An electron and a repulsive charge in a spherical cavity: local-energy bounds

In effective atomic units, H = −½∇² + 1/r acts in the 3D continuum region r < 8, with ψ = 0 at r = 8. Bound E, the lowest level with ℓ = 1, from both sides. Levels are counted within that sector.

Bounds, including intermediate ones, are rounded outwards (lower ones down, upper ones up). Gaps and shortfalls come from the printed numbers.

Since 1/r ≥ 0.125, and the lowest level without it is at least 0.1577, E ≥ 0.2827.

Put r = 8x and write the radial function as r f(x). On 0 < x < 1,
  Hf = [−x f″ − 4f′ + 16f]/(128x).
The boundary condition is f(1) = 0. If f > 0 inside, E lies between the extremes of the local energy e = Hf/f (Barta). For e to stay finite, f needs f′(0) = 4f(0) (the cusp) and f″(1) = −4f′(1).

For f = a₀ + a₁x + a₂x² + a₃x³ that means 4a₀ − a₁ = 0, a₀ + a₁ + a₂ + a₃ = 0 and 2a₁ + 5a₂ + 9a₃ = 0, so f = 4 + 16x − 37x² + 17x³ = (1 − x)(4 + 20x − 17x²). Then e = (313 − 136x)/(256 + 1280x − 1088x²), which is least near x = 0.77 and greatest at x = 0, so 0.349 ≤ E ≤ 313/256.

Degree 4 allows:
  f = (1 − x)(1 + 5x + 7x² − 9x³) = 1 + 4x + 2x² − 16x³ + 9x⁴,
  f′ = 4 + 4x − 48x² + 36x³,
  f″ = 4 − 96x + 108x²,
  128x·Hf = 44x + 320x² − 508x³ + 144x⁴,
  e = (11 + 91x − 36x²)/(32 + 160x + 224x² − 288x³).
Expand both polynomials in x^j(1 − x)^(3 − j):
j | numerator | denominator | ratio
0 | 11 | 32 | 0.344
1 | 124 | 256 | 0.484
2 | 179 | 640 | 0.280
3 | 66 | 128 | 0.516
The denominators are positive, so f has no other zero and e is a weighted mean of the ratios. Rows 2 and 3, rounded outwards, prove 0.279 ≤ E ≤ 0.516. Subdivision sharpens that to 0.343 ≤ E ≤ 0.516, with e least at x = 0.

Degree 8 does better:
  f = (1 − x)(2 + 10x + 13x² − 5x³ − 22x⁴ − 9x⁵ + 28x⁶ − 10x⁷) = 2 + 8x + 3x² − 18x³ − 17x⁴ + 13x⁵ + 37x⁶ − 38x⁷ + 10x⁸,
  f′ = 8 + 6x − 54x² − 68x³ + 65x⁴ + 222x⁵ − 266x⁶ + 80x⁷,
  f″ = 6 − 108x − 204x² + 260x³ + 1110x⁴ − 1596x⁵ + 560x⁶,
  128x·Hf = 98x + 372x² + 188x³ − 792x⁴ − 1790x⁵ + 3252x⁶ − 1488x⁷ + 160x⁸,
  e = (49 + 235x + 329x² − 67x³ − 962x⁴ + 664x⁵ − 80x⁶)/(128 + 640x + 832x² − 320x³ − 1408x⁴ − 576x⁵ + 1792x⁶ − 640x⁷).
Expand both polynomials in x^j(1 − x)^(7 − j):
j | numerator | denominator | ratio
0 | 49 | 128 | 0.3828
1 | 578 | 1536 | 0.3763
2 | 2768 | 7360 | 0.3761
3 | 6818 | 17920 | 0.3805
4 | 8475 | 22912 | 0.3699
5 | 5220 | 13888 | 0.3759
6 | 1492 | 4032 | 0.3700
7 | 168 | 448 | 0.3750
Rows 4 and 0, rounded outwards, prove 0.3698 ≤ E ≤ 0.3829. Subdivision sharpens that to 0.3728 ≤ E ≤ 0.3829, with e least near x = 0.85.

The next level in the sector is Δ ≈ 0.372 higher. Polynomials fitted to flatten e about a numerical solution's energy, checked exactly, give:
degree | lower | upper | gap/Δ | seconds
5 | 0.32 | 0.44 | 0.32 | 0.008
7 | 0.3713 | 0.3768 | 0.015 | 0.01
9 | 0.37374 | 0.37393 | 5.1e-4 | 0.01
11 | 0.3738314 | 0.3738357 | 1.2e-5 | 0.02
14 | 0.3738335259 | 0.3738335293 | 9.1e-9 | 0.03

At E ≈ 0.37383 the eigenfunction's series begins 1 + 4x + 1.61x² − 9.20x³ − 8.02x⁴ + 7.80x⁵, and f/2 begins 1 + 4x + 1.5x² − 9x³ − 8.5x⁴ + 6.5x⁵. The printed f of degree 8 has ⟨r⟩ ≈ 5.180, against 5.185 for the eigenfunction (both uncertified). Its bounds are 0.027 Δ apart, while its mean energy is only 5.8e-6 Δ above E (from unrounded values). The comparison bound falls short of the best upper bound by 0.24 Δ (potential's minimum).

Local-energy bounds on the lowest level at four values of ℓ:
ℓ | lower | upper
0 | 0.32506 | 0.32507
1 | 0.37383 | 0.37384
2 | 0.45734 | 0.45735
3 | 0.56770 | 0.56771
So E lies above the lowest level of ℓ = 0, and below every level of ℓ = 2 and 3.